An electron in an orthorhombic nanocrystal with 14 facets

In nm, the crystal is cut out by x ≤ 6, y ≤ 6, z ≤ 9, x + y ≤ 9 and x + z ≤ 10, with their images under all sign changes. Bound the lowest eigenvalue λ of the continuum −∇² with hard walls, and the confinement energy 38.1λ/m meV for an effective mass of m = 0.2 electron masses.

Bounds are rounded outwards (lower ones down, upper ones up). Gaps, percentages and energies in meV come from the printed bounds.

facet | copies | corners | area | distance from (0, 0, 0) | copies×area/distance
x = 6 | 2 | (6, −3, −4), (6, 3, −4), (6, 3, 4), (6, −3, 4) | 48 | 6 | 16
y = 6 | 2 | (−1, 6, −9), (−3, 6, −7), (−3, 6, 7), (−1, 6, 9), (1, 6, 9), (3, 6, 7), (3, 6, −7), (1, 6, −9) | 100 | 6 | 100/3
z = 9 | 2 | (−1, −6, 9), (1, −6, 9), (1, 6, 9), (−1, 6, 9) | 24 | 9 | 16/3
x + y = 9 | 4 | (6, 3, −4), (3, 6, −7), (3, 6, 7), (6, 3, 4) | 33√2 | 9√2/2 | 88/3
x + z = 10 | 4 | (6, −3, 4), (6, 3, 4), (3, 6, 7), (1, 6, 9), (1, −6, 9), (3, −6, 7) | 51√2 | 5√2 | 204/5

The volume is 192 + 400 + 144 + 396 + 680 = 1812, and a ball of that volume has a lower level (Faber–Krahn), so λ ≥ 0.1725. A trial state that is constant on scaled copies of the surface gives λ ≤ π²Σ(area/distance)/(3×volume) ≈ π²×124.80/(3×1812.0), at most 0.2266.

The section at height z or −z has the area S = 126 for 0 ≤ z ≤ 4, 142 + 4z − 2z² for 4 ≤ z ≤ 7 and 240 − 24z for 7 ≤ z ≤ 9. By Faber–Krahn in the plane it costs at least V = (2.4048255…)²π/S, so the lowest level of −f″ + Vf is a lower bound. With each slab's least V, integrate −f″ + Vf = 0.18f downwards from f(9) = 0:

down to z | largest S | V ≥ | −f′/f
8.5 | 36.00 | 0.504 | 2.05
8 | 48.00 | 0.378 | 1.07
7.5 | 60.00 | 0.302 | 0.739
7 | 72.00 | 0.252 | 0.567
6.5 | 83.50 | 0.217 | 0.456
6 | 94.00 | 0.193 | 0.377
5.5 | 103.5 | 0.175 | 0.315
5 | 112.0 | 0.162 | 0.264
4.5 | 119.5 | 0.152 | 0.221
4 | 126.0 | 0.144 | 0.183
3.5 | 126.0 | 0.144 | 0.151
3 | 126.0 | 0.144 | 0.123
2.5 | 126.0 | 0.144 | 0.099
2 | 126.0 | 0.144 | 0.077
1.5 | 126.0 | 0.144 | 0.057
1 | 126.0 | 0.144 | 0.038
0.5 | 126.0 | 0.144 | 0.019
0 | 126.0 | 0.144 | 0.0014

With no node and f still growing at the middle, λ ≥ 0.18. Among states even under x → −x, y → −y and z → −z, Liu's Crouzeix–Raviart bound (12262 faces) puts the first two levels above 0.183 and 0.453. Given the second, Lehmann–Goerisch turns each Ritz upper bound into a lower one, here with polynomials on 88 tetrahedra:

degree | functions | lower | upper | gap/upper | time
2 | 116 | 0.1916 | 0.1954 | 1.9% | 20 ms
3 | 391 | 0.19309 | 0.19329 | 0.10% | 30 ms
4 | 928 | 0.193167 | 0.193205 | 0.020% | 90 ms
6 | 3140 | 0.1931839 | 0.1931893 | 0.0028% | 0.4 s

With 0.1931839 ≤ λ ≤ 0.1931893, the energy is 36.8015 to 36.8026 meV, of which Faber–Krahn proves 89% and the slices 93%. The lowest level that is odd under x → −x lies in [0.43444, 0.43460], by the same method, so it is 45.958 to 45.990 meV higher. The lowest level that is odd under y → −y lies in [0.41461, 0.41476], by the same method, so it is 42.180 to 42.211 meV higher. The lowest level that is odd under z → −z lies in [0.325160, 0.325236], by the same method, so it is 25.140 to 25.156 meV higher.